Delsarte–Yudin bounds for 25 particles on the sphere S² with the double-Gaussian potential exp(−2.5r²) − 0.5 exp(−7.5r²)

N = 25 classical particles lie on the unit sphere in ℝ³, and r is the chord between two. The energy E sums exp(−2.5r²) − 0.5 exp(−7.5r²) over all 300 pairs, and E₀ is its minimum. Particles may coincide.

Bounds are rounded outwards (lower ones down, upper ones up). Gaps and the slack on the trial come from the printed bounds.

Write exp(−2.5r²) − 0.5 exp(−7.5r²) as f(t), with t = x·y = 1 − r²/2. The zonal polynomials of S² are P₁ = t, P₂ = (3t² − 1)/2, P₃ = (5t³ − 3t)/2, P₄ = (35t⁴ − 30t² + 3)/8, P₅ = (63t⁵ − 70t³ + 15t)/8, … By the addition theorem, each structure factor S_k = 1 + (2/25) Σ_pairs P_k(t) is a sum of squares. For h = Σ c_k P_k,
E = 312.5 c₀ − 12.5 h(1) + Σ_pairs (f − h) + 12.5 Σ_(k≥1) c_k S_k,
so E₀ ≥ 312.5 c₀ − 12.5 h(1) if h ≤ f and c₁, c₂, … ≥ 0. Numerically f = 0.0833 + 0.193 P₁ + 0.192 P₂ + 0.119 P₃ + 0.0393 P₄ − 0.0107 P₅ − 0.0297 P₆ − 0.0299 P₇ + … The negative P₅ term rules out h = f.

Linear programs find h, and interval arithmetic proves h ≤ f. The dual optimum (uncertified) gives a particle w partners at each contact point t, and its first negative S_k shows the least degree worth trying next.
degree | t (w) with w ≥ 0.01 | f(t) | lower bound | next S_k ≤ −0.002 (k ≤ 30) | seconds
1 | −0.042 (24) | 0.005 | 1.6 | S₂ = −11 | 0.04
2 | −1 (6), 0.275 (18) | 5×10⁻⁵, 0.027 | 6.01 | S₃ = −11 | 0.07
3 | −0.599 (11.9), 0.504 (12.1) | 0.0003, 0.083 | 12.67 | S₄ = −7.4 | 0.07
4 | −1 (2.1), −0.442 (10.5), 0.452 (10.4), 1 (1.1) | 5×10⁻⁵, 0.001, 0.064, 0.5 | 15.057 | S₅ = −0.28 | 0.06
5 | −1 (2.1), −0.447 (10.4), 0.447 (10.4), 1 (1.1) | 5×10⁻⁵, 0.001, 0.063, 0.5 | 15.058 | – | 0.06

The best of 300 descents puts the particles on 12 sites, to within r = 0.02: 1 site holding 3 and 11 sites holding 2. Pairs of sites lie at t = −1 (×1), −0.998 (×5), −0.509 (×5), −0.462 (×5), −0.439 (×10), −0.422 (×5), −0.407 (×5), 0.407 (×5), 0.424 (×5), 0.457 (×5), 0.462 (×5), 0.467 (×10). Its S_k start 0.0082, 0.019, 0.044, 0.086, 0.16, 11, 0.057. Its verified energy gives 15.058 ≤ E₀ ≤ 15.214. Random positions average 24.999, so the correlation energy (the amount that the upper bound saves) is 9.785. Relative to the correlation energy, the gap is 139% at degree 1, 94% at 2, 26% at 3, 1.6% at 4 and 1.6% at 5.

A short certificate is exactly
h = 0.068179 + 0.15976 P₁ + 0.15366 P₂ + 0.09022 P₃ + 0.02818 P₄,
with h ≤ f proved on 16 subintervals. It has h(1) = 0.499999 against f(1) = 0.5, so E₀ ≥ 15.055. Its slack on the trial is 0.159. From unrounded values, the S_k supply 84.5% of that, including S₁ (10.4%), S₂ (23.6%), S₃ (31.3%) and S₄ (19.2%). The table shares out the rest, assigning the trial's pairs to the nearest local minimum of f − h.
t | P₁, P₂, P₃, P₄ | f | h | pairs | share of slack
−1 | −1, 1, −1, 1 | 0.000045 | 0.000039 | 26 | 1.1%
−0.442 | −0.442, −0.207, 0.447, −0.191 | 0.000739 | 0.000732 | 130 | 3.9%
0.453 | 0.453, −0.192, −0.447, −0.21 | 0.064757 | 0.064755 | 130 | 10.5%
1 | 1, 1, 1, 1 | 0.500000 | 0.499999 | 14 | under 0.1%

The same h gives E₀ ≥ 0.0340895N² − 0.2499995N for every N.
N | lower | trial's sites × occupancy | upper
23 | 12.283 | 11×2 + 1×1 | 12.416
24 | 13.63556 | 12×2 | 13.63768
25 | 15.055 | 1×3 + 11×2 | 15.214
26 | 16.544 | 2×3 + 10×2 | 16.814
27 | 18.101 | 3×3 + 9×2 | 18.436

Must particles come close? If all pairs have r ≥ r₀, h ≤ f is only needed there, and degree 30 gives E ≥ 15.070 for r₀ = 0.02, E ≥ 15.136 for r₀ = 0.05 and E ≥ 15.362 for r₀ = 0.1. The last exceeds the upper bound, so every ground state has a pair with r < 0.1.